Bound states of a waveguide junction with three leads

· · · A · · ↑
← B C D E F G
· H · I · · ↓
J K L M N · ·
· O · P · · ·

A to P are unit squares. Each arrow continues its row or column to infinity. With hard walls, bound the eigenvalues λₙ of −∇² below the continuum.

Bounds are rounded outwards (lower ones down, upper ones up). Gaps and binding energies come from the printed numbers.

The leads are 1 wide, so the continuum's edge is π² = 9.869604. Cutting off the leads and separating these pieces, with Neumann conditions on all sides that aren't entirely wall, can only lower any level that lies below the edge:

piece | size | hard on | levels/π²
A | 1×1 | left, right, top | too high: 1 + (1/2)² = 5/4
B | 1×1 | top | 0 + (1/2)² = 1/4; too high: 1 + (1/2)² = 5/4
C, L | 1×1 | bottom, top | too high: 0 + 1 = 1
D, K, M | 1×1 | no side | 0 + 0 = 0; too high: 0 + 1 = 1
EF | 2×1 | bottom, top | too high: 0 + 1 = 1
G | 1×1 | right | (1/2)² + 0 = 1/4; too high: (1/2)² + 1 = 5/4
H, I | 1×1 | left, right | too high: 1 + 0 = 1
J | 1×1 | left, bottom, top | too high: (1/2)² + 1 = 5/4
N | 1×1 | right, bottom, top | too high: (1/2)² + 1 = 5/4
O, P | 1×1 | left, right, bottom | too high: 1 + (1/2)² = 5/4

With five values below 1, at most five levels lie there. Hard walls around BCDEFG give 37/36, too high to show binding.

Cut each lead off. A hard wall at the cut raises the levels. A Robin wall with the coefficient κ = √(t − ε), where t is that lead's threshold, can only lower any level that lies below the energy ε. With ε at the edge, finite elements (Lehmann–Goerisch from below, Ritz from above) bracket the count:

lead kept, in widths | Robin levels ≥ | hard levels ≤ | count | time
0 | 6.154, 6.274, 6.564, 6.749, 7.272, 11.44 | 6.310, 6.571, 6.844, 9.480, 10.80 | 4 to 5 | 0.8 s
1/2 | 6.297, 6.567, 6.818, 7.575, 7.896, 11.35 | 6.303, 6.570, 6.830, 8.369, 8.518, 11.63 | 5 | 0.9 s
3/2 | 6.299, 6.567, 6.823, 7.916, 8.083, 10.44 | 6.301, 6.569, 6.825, 7.971, 8.117, 11.42 | 5 | 1.0 s

Putting ε at each level gives the lower bounds below, and trial tails that decay at the rate κ give the upper ones. Binding is the edge minus the upper bound.

n | κ | lower | upper | binding/edge | gap/binding
1 | 1.889 | 6.30011 | 6.30032 | 36.2% | 0.0059%
2 | 1.816 | 6.56837 | 6.56863 | 33.4% | 0.0079%
3 | 1.744 | 6.82421 | 6.82455 | 30.9% | 0.011%
4 | 1.387 | 7.94274 | 7.94286 | 19.5% | 0.0062%
5 | 1.33 | 8.09965 | 8.09978 | 17.9% | 0.0073%

So exactly five levels lie below the edge. The maps give the trial probabilities in percent (uncertified), with the sign of ψ, or ± where both signs matter.

n = 1, with under 1% in the leads:
 ·  ·  ·  2  ·  ·  ·
 ·  1  3 19  2 <1 <1
 ·  2  ·  8  ·  ·  ·
 1 17  8 29  3  ·  ·
 ·  2  ·  3  ·  ·  ·

n = 2, with under 1% in the leads:
  ·   ·   ·  −4   ·   ·   ·
  ·  <1  −4 −34  −4  <1  <1
  ·  +4   ·  −4   ·   ·   ·
 +4 +34  +4  <1  <1   ·   ·
  ·  +4   ·  <1   ·   ·   ·

n = 3, with under 1% in the leads:
  ·   ·   ·  −2   ·   ·   ·
  ·  −2  −3 −13  −2  <1  <1
  ·  −3   ·  ±3   ·   ·   ·
 −2 −15  ±3 +40  +5   ·   ·
  ·  −2   ·  +5   ·   ·   ·

n = 4, with 22% in the leads:
  ·   ·   ·  <1   ·   ·   ·
  ·  −1  <1  <1  +1 +17 +59
  ·  <1   ·  <1   ·   ·   ·
 <1  <1  <1  <1  <1   ·   ·
  ·  <1   ·  <1   ·   ·   ·

n = 5, with 12% in the leads (rounding makes the sum 99%):
  ·   ·   ·  <1   ·   ·   ·
  · +59  +8  −2  <1  <1  +1
  · +13   ·  <1   ·   ·   ·
 <1  −3  <1  <1  <1   ·   ·
  ·  −1   ·  <1   ·   ·   ·